A two-dimensional donor in a disc with a magnetic field: Temple and Lehmann bounds

In effective atomic units, H = ½(−i∇ + A)² − 1/r acts in the 2D continuum region r < 1.5, with ψ = 0 at r = 1.5. The vector potential A_φ = 2r describes a uniform field B = 4. States go as e^(imφ). Enclose E, the second level with m = 0. Levels are counted within that sector.

Bounds, including intermediate ones, are rounded outwards (lower ones down, upper ones up). Gaps and percentages come from the printed numbers.

If E < ρ ≤ E₃, the third level, then (H − E)(H − ρ) ≥ 0. That gives Temple's E ≥ ⟨H⟩ − variance/(ρ − ⟨H⟩) whenever ⟨H⟩ < ρ. Here ½(m/r + A_φ)² = 2r². The term 2r² is at least 0. Removing the wall at r = 1.5 lowers every level, to the Coulomb level n = 5/2, so E₃ ≥ −1²/(2·2.5²) = −0.08000. A share 0.35 of the kinetic energy holds −1/r above its level n = 1/2, −2/0.35. The other 0.65 sees the empty cavity, whose third level exceeds 16.64, so E₃ ≥ 0.65·16.64 − 2/0.35 ≥ 5.101. For a higher floor, a polynomial with two nodes whose local energy Hψ/ψ is proved to exceed 14.94 shows that E₃ does too. Rounding down, take ρ = 14.9.

Put r = 1.5x and write the radial function as f(x). On 0 < x < 1,
  Hf = [−4x f″ − 4f′ − (12 − 81x³)f]/(18x).
The measure is x dx, and f needs f(1) = 0. In two dimensions ⟨H²⟩ diverges without the cusp f′(0) = −3f(0), so that is imposed too. The first three basis functions are
  f₁ = 1 − 3x + 2x²,  Hf₁ = 2/9 − (4/3)x + (9/2)x² − (27/2)x³ + 9x⁴
  f₂ = x² − x³,  Hf₂ = −8/9 + (4/3)x + (2/3)x² + (9/2)x⁴ − (9/2)x⁵
  f₃ = x³ − x⁴,  Hf₃ = −2x + (26/9)x² + (2/3)x³ + (9/2)x⁵ − (9/2)x⁶
i, j | ⟨fᵢ, fⱼ⟩ | ⟨fᵢ, Hfⱼ⟩ | ⟨Hfᵢ, Hfⱼ⟩
1, 1 | 1/60 | 83/2520 | 7871/18144
1, 2 | −1/420 | −71/1680 | −353051/997920
2, 2 | 1/168 | 143/5040 | 159937/498960
1, 3 | −1/420 | −17/540 | −87757/249480
2, 3 | 1/252 | 961/41580 | 1050089/3243240
3, 3 | 1/360 | 1667/83160 | 6872867/19459440

The 2×2 secular equation 2376ε² − 11880ε − 21631 = 0 has roots −1.4184 and 6.4185 (rounded up), so E ≤ 6.4185. Lehmann's vector, which maximizes the Temple bound, is near
  f = 2f₁ − 5f₂ = 2 − 6x − x² + 5x³,
  Hf = 44/9 − (28/3)x + (17/3)x² − 27x³ − (9/2)x⁴ + (45/2)x⁵,
with ⟨H⟩ = 2833/442 ≈ 6.410 and variance 22.87. Subtracting 22.87/8.49 ≈ 2.694 gives E ≥ 3.71.
The 3×3 secular equation ε³ − 23.2740ε² + 68.1718ε + 148.905 ≈ 0 has roots −1.4363, 5.3563 and 19.355 (rounded up), so E ≤ 5.3563. Lehmann's vector is near
  f = 2f₁ − 10f₂ + 9f₃ = 2 − 6x − 6x² + 19x³ − 9x⁴,
  Hf = 28/3 − 34x + (85/3)x² − 21x³ − 27x⁴ + (171/2)x⁵ − (81/2)x⁶,
with ⟨H⟩ = 9145/1683 ≈ 5.4337 and variance 1.251. Subtracting 1.251/9.466 ≈ 0.1322 gives E ≥ 5.301.

More polynomials close the gap, which is given relative to Δ = E₃ − E ≈ 9.62:
functions | Ritz upper | Temple with Ritz's vector | Lehmann lower | gap/Δ | seconds
2 | 6.5 | 3.7 | 3.7 | 0.29 | 0.002
3 | 5.357 | 5.079 | 5.305 | 0.0054 | 0.003
4 | 5.3196 | 5.3077 | 5.3113 | 8.6e-4 | 0.004
5 | 5.31765 | 5.31206 | 5.31707 | 6.0e-5 | 0.005
7 | 5.317323 | 5.317293 | 5.317311 | 1.2e-6 | 0.01
9 | 5.317321619 | 5.317321564 | 5.317321595 | 2.5e-9 | 0.02

The lower bound that each floor gives, with three functions:
floor | ρ | Lehmann
free atom | −0.08 | no bound
shared kinetic energy | 5.101 | no bound
local energy | 14.94 | 5.3058
At ρ = 14.9, raising the lower bound from 5.305 to 5.317321595 closes 24% of the 3-function gap.

Local-energy bounds on the lowest level at five values of m:
m | lower | upper
1 | 5.1427 | 5.1428
0 | −1.4368 | −1.4367
−1 | 1.1427 | 1.1428
−2 | 2.4209 | 2.4210
−3 | 4.0044 | 4.0045
So E lies above the lowest levels of m = 1, 0, −1, −2 and −3.